The bottom of a frustrated band on an infinite decorated chain of three sites per cell

The operator cᵢ† puts a particle on site i. H is the sum of h over all shifts of the site numbers by multiples of 3. Enclose the lowest one-particle energy E₀ for
  (a) h = (−c₁†c₂ + c₂†c₃ − c₂†c₅ + c₂†c₆ − c₃†c₅ + h.c.) + c₂†c₂ + 2c₃†c₃
  (b) h = (2c₁†c₂ + c₂†c₃ + 2c₂†c₅ + 2c₂†c₆ + c₃†c₅ + h.c.)
  (c) h = (−2c₁†c₂ + c₂†c₃ − 2c₂†c₅ − 2c₂†c₆ + 2c₃†c₅ + h.c.) − c₂†c₂
  (d) h = (c₁†c₂ − c₂†c₃ − 2c₂†c₅ + c₂†c₆ − c₃†c₅ + h.c.) − c₂†c₂ + 2c₃†c₃

Bounds, including intermediate ones, are rounded outwards (lower ones down, upper ones up). Percentages come from the rounded numbers as printed.

(a) For amplitudes that gain a phase z = exp(ik) per cell, H becomes
  [0, −1, 0]
  [−1, 1 − z − z⁻¹, 1 + z − z⁻¹]
  [0, 1 + z⁻¹ − z, 2]
Making every hopping negative can only lower E₀, as replacing ψ by |ψ| shows. The least ratio Hψ/ψ of any positive ψ is then a lower bound (Barta). With all hoppings negative and z = 1, (2, 5, 3) goes to (−5, −16, −9), so E₀ ≥ −16/5 = −3.2.

With the true signs, and x = cos k in [−1, 1], the leading minors of H + 1.9 are
  1.9
  −3.8x + 4.51 ≥ 0.71, least at x = 1
  7.6x² − 14.82x + 8.089 ≥ 0.8642, least at x = 0.975
The last is never negative and the others are positive, so by Sylvester's criterion E₀ ≥ −1.9. But det(H + 1.8) = 7.2x² − 13.68x + 6.352 is −0.128 at x = 1, so a level lies below −1.8.

Hence −1.9 ≤ E₀ ≤ −1.8, a gap of 3.6% of the upper bound's depth below the spectrum's mean (at 1). Numerically (uncertified) E₀ ≈ −1.8152, so the lower bound has 85% of the slack.

(b) Now H(z) is
  [0, 2, 0]
  [2, 2z + 2z⁻¹, 1 + 2z + z⁻¹]
  [0, 1 + 2z⁻¹ + z, 0]
With all hoppings negative and z = 1, (2, 7, 4) goes to (−14, −48, −28), so E₀ ≥ −7.

With the true signs, the leading minors of H + 5.5 are
  5.5
  22x + 26.25 ≥ 4.25, least at x = −1
  −44x² + 88x + 133.375 ≥ 1.375, least at x = −1
So E₀ ≥ −5.5. But det(H + 5.4) = −43.2x² + 84.24x + 125.064 is −2.376 at x = −1, so a level lies below −5.4.

Hence −5.5 ≤ E₀ ≤ −5.4, a gap of 1.9% of the upper bound's depth below the spectrum's mean (at 0). Numerically E₀ ≈ −5.4641, so the upper bound has 64% of the slack.

(c) Now H(z) is
  [0, −2, 0]
  [−2, −1 − 2z − 2z⁻¹, 1 − 2z + 2z⁻¹]
  [0, 1 − 2z⁻¹ + 2z, 0]
With all hoppings negative and z = 1, (2, 8, 5) goes to (−16, −69, −40), so E₀ ≥ −69/8 ≥ −8.63.

With the true signs, the leading minors of H + 6 are
  6
  −24x + 26 ≥ 2, least at x = 1
  96x² − 144x + 54 ≥ 0, least at x = 0.75
So E₀ ≥ −6. The determinant reaches 0. The bounds meet, so E₀ = −6.

(d) Now H(z) is
  [0, 1, 0]
  [1, −1 − 2z − 2z⁻¹, −1 + z − z⁻¹]
  [0, −1 + z⁻¹ − z, 2]
With all hoppings negative and z = 1, (2, 8, 3) goes to (−8, −51, −18), so E₀ ≥ −51/8 ≥ −6.38.

With the true signs, the leading minors of H + 5.4 are
  5.4
  −21.6x + 22.76 ≥ 1.16, least at x = 1
  21.6x² − 159.84x + 141.424 ≥ 3.184, least at x = 1
So E₀ ≥ −5.4. But det(H + 5.3) = 21.2x² − 154.76x + 132.567 is −0.993 at x = 1, so a level lies below −5.3.

Hence −5.4 ≤ E₀ ≤ −5.3, a gap of 1.8% of the upper bound's depth below the spectrum's mean (at 1/3). Numerically E₀ ≈ −5.3243, so the lower bound has 76% of the slack.